Delsarte–Yudin bounds for 95 particles on the sphere S⁴ with the Coulomb repulsion 1/r

N = 95 classical particles lie on the unit sphere in ℝ⁵, and r is the chord between two. The energy E sums 1/r over all 4465 pairs, and E₀ is its minimum.

Bounds are rounded outwards (lower ones down, upper ones up). Gaps come from the printed bounds, and shares of the gap are rounded so that they add up.

With t = x·y = 1 − r²/2, a pair has f(t) = 1/(2 − 2t)^(1/2). The zonal polynomials of S⁴ are P₁ = t, P₂ = (5t² − 1)/4, P₃ = (7t³ − 3t)/4, P₄ = (21t⁴ − 14t² + 1)/8, P₅ = (33t⁵ − 30t³ + 5t)/8, P₆ = (429t⁶ − 495t⁴ + 135t² − 5)/64, P₇ = (715t⁷ − 1001t⁵ + 385t³ − 35t)/64, … By the addition theorem, each structure factor S_k = 1 + (2/95) Σ_pairs P_k(t) is a sum of squares. For h = Σ c_k P_k,
E = 4512.5 c₀ − 47.5 h(1) + Σ_pairs (f − h) + 47.5 Σ_(k≥1) c_k S_k,
so E₀ ≥ 4512.5 c₀ − 47.5 h(1) if h ≤ f and c₁, c₂, … ≥ 0.

Where should h touch f? The uniform moments are ⟨t^j⟩ = 0, 1/5, 0, 3/35, 0, 1/21, 0, 1/33, … If S₁ to S_m vanished, a particle's 94 partners would have Σ t^j = 95⟨t^j⟩ − 1 = −1, 18, −1, 50/7, −1, 74/21, −1, 62/33, … up to j = m. Rule m, the Gauss or Radau quadrature for these sums, puts w partners at each root t of a polynomial. As f's derivatives are nonnegative, its Hermite interpolant there is an h ≤ f. Each has c_k ≥ 0, and proves E₀ ≥ 47.5 Σ w f. The last column is the rule's own 1 + Σ w P_(m+1)(t), which no real configuration can make negative. All entries are calculated from the unrounded t and w.
m | polynomial | t (w) | f(t) | lower bound | S_(m+1)
1 | 94t + 1 | −0.011 (94) | 0.7034 | 3140 | −22
2 | (t + 1)(93t − 17) | −1 (15.37), 0.183 (78.63) | 0.5000, 0.7822 | 3286 | −24
3 | 89t² + 4t − 17 | −0.460 (45.73), 0.415 (48.27) | 0.5852, 0.9246 | 3391.1 | −9.6
4 | (t + 1)(119t² − 26t − 17) | −1 (4.45), −0.284 (52.82), 0.503 (36.73) | 0.5000, 0.6240, 1.003 | 3420.5 | −9.8
5 | 105t³ + 14t² − 41t − 2 | −0.672 (20.21), −0.048 (48.38), 0.587 (25.41) | 0.5468, 0.6906, 1.100 | 3440.22 | −4.2
6 | (t + 1)(273t³ − 35t² − 91t + 5) | −1 (1.61), −0.545 (27.35), 0.054 (43.81), 0.619 (21.23) | 0.5000, 0.5689, 0.7271, 1.145 | 3445.53 | −3.0
7 | 189t⁴ + 84t³ − 98t² − 28t + 5 | −0.809 (7.69), −0.400 (29.33), 0.129 (38.03), 0.635 (18.95) | 0.5257, 0.5977, 0.7576, 1.171 | 3447.43 | 1.1
At m = 8 the rule needs w = −5.4 at t = −1. Rule 7 has S₉ = 5.6, S₁₀ = 1.0, S₁₁ = −2.7, S₁₂ = 1.2, S₁₃ = 1.5.

For an explicit h of degree 6, round the nodes to −1, −0.5, −0.5, 0.1, 0.1, 0.6, 0.6 (doubled where h is tangent). Calculated unrounded and shown to 5 decimals, f's divided differences are
order 0: 0.5, 0.57735, 0.57735, 0.74536, 0.74536, 1.11803, 1.11803
order 1: 0.1547, 0.19245, 0.28001, 0.41409, 0.74536, 1.39754
order 2: 0.0755, 0.14593, 0.22346, 0.66254, 1.30437
order 3: 0.06403, 0.12922, 0.39916, 1.28367
order 4: 0.05926, 0.2454, 0.8041
order 5: 0.11634, 0.5079
order 6: 0.24473
h = 0.5 + 0.1547(t + 1) + 0.0755(t + 1)(t + 0.5) + 0.06403(t + 1)(t + 0.5)² + 0.05926(t + 1)(t + 0.5)²(t − 0.1) + 0.11634(t + 1)(t + 0.5)²(t − 0.1)² + 0.24473(t + 1)(t + 0.5)²(t − 0.1)²(t − 0.6)
= 0.7069 + 0.35715t + 0.256t² + 0.15529t³ + 0.21483t⁴ + 0.41001t⁵ + 0.24473t⁶
= 0.78817 + 0.52133 P₁ + 0.40837 P₂ + 0.30173 P₃ + 0.18941 P₄ + 0.0994 P₅ + 0.03651 P₆.
Here f − h = (t + 1)(t + 0.5)²(t − 0.1)²(t − 0.6)² f⁽⁷⁾(ξ)/5040 ≥ 0, h(1) = 2.3449 and E₀ ≥ 3445.2.

Rule 7 violates S₁₁ ≥ 0. Linear programs go further, with h ≤ f proved in interval arithmetic.
degree | k > 7 held at S_k ≈ 0 | nearest shells t (w) with w ≥ 0.01, uncertified | lower bound | next S_k ≤ −0.002 (k ≤ 24) | seconds
11 | 11 | −0.227 (19.88), 0.164 (33.09), 0.639 (18.34) | 3447.71 | S₁₂ = −0.78 | 0.04
12 | 11, 12 | −0.166 (17.73), 0.172 (31.27), 0.64 (18.27) | 3447.72 | S₁₃ = −0.35 | 0.04
13 | 11, 12, 13 | −0.079 (14.6), 0.185 (28.42), 0.64 (18.16) | 3447.76 | – | 0.04

The best of 1000 numerical descents has, numerically, 95 inequivalent sites, with t from −0.962 to 0.734. Its verified energy gives 3447.76 ≤ E₀ ≤ 3448.95. Random positions average 3572.0, so the correlation energy (the amount that the upper bound saves) is 123.1. Relative to the correlation energy, the gap is 251% at degree 1, 132% at 2, 47% at 3, 23% at 4, 7.1% at 5, 2.8% at 6, 1.2% at 7, 1.0% at 11, 1.0% at 12 and 0.97% at 13.

Of the remaining gap of 1.19, Σ (f − h) supplies 44.4% (all shares are uncertified, and from unrounded values). Here the trial's pairs are assigned to the relaxed optimum's nearest shell in t:
r | partners, relaxed | partners, trial | share of gap
0.848 | 18.2 | 18.84 | 35.2%
1.276 | 28.4 | 26.19 | 3.2%
1.469 | 14.6 | 16.53 | 0.1%
1.638 | 12.5 | 12.19 | 0.1%
1.751 | 15.2 | 15.01 | 0.4%
1.921 | 5.19 | 5.24 | 5.4%
The S_k supply 55.6%, with 7.0% from those that the next table leaves out. Forbidding P_k at degree 13 adds the last column to the relative gap. A 0 means zero within the solvers' tolerance.
k | c_k | relaxed S_k | trial S_k | share of gap | loss
1 | 0.530 | 0 | 9.2×10⁻⁹ | under 0.1% | 726%
2 | 0.430 | 0 | 6.4×10⁻⁵ | 0.1% | 214%
5 | 0.138 | 0 | 0.0043 | 2.4% | 19%
6 | 0.0645 | 0 | 0.018 | 4.7% | 5.3%
7 | 0.0225 | 0 | 0.30 | 27.2% | 1.3%
8 | 0 | 1.8 | 2.2 | 0% | 0
9 | 0 | 4.1 | 2.8 | 0% | 0
10 | 0 | 0.68 | 0.68 | 0% | 0
11 | 0.00523 | 0 | 0.35 | 7.3% | 0.27%
13 | 0.00229 | 0 | 0.74 | 6.9% | 0.028%

No slack term can exceed the gap, so a ground state has every r ≥ 0.28 (by interval bounds on the last f − h; the trial's least is 0.730) and S₁ ≤ 1.19/(47.5c₁) ≤ 0.048, or |Σx| ≤ 2.2.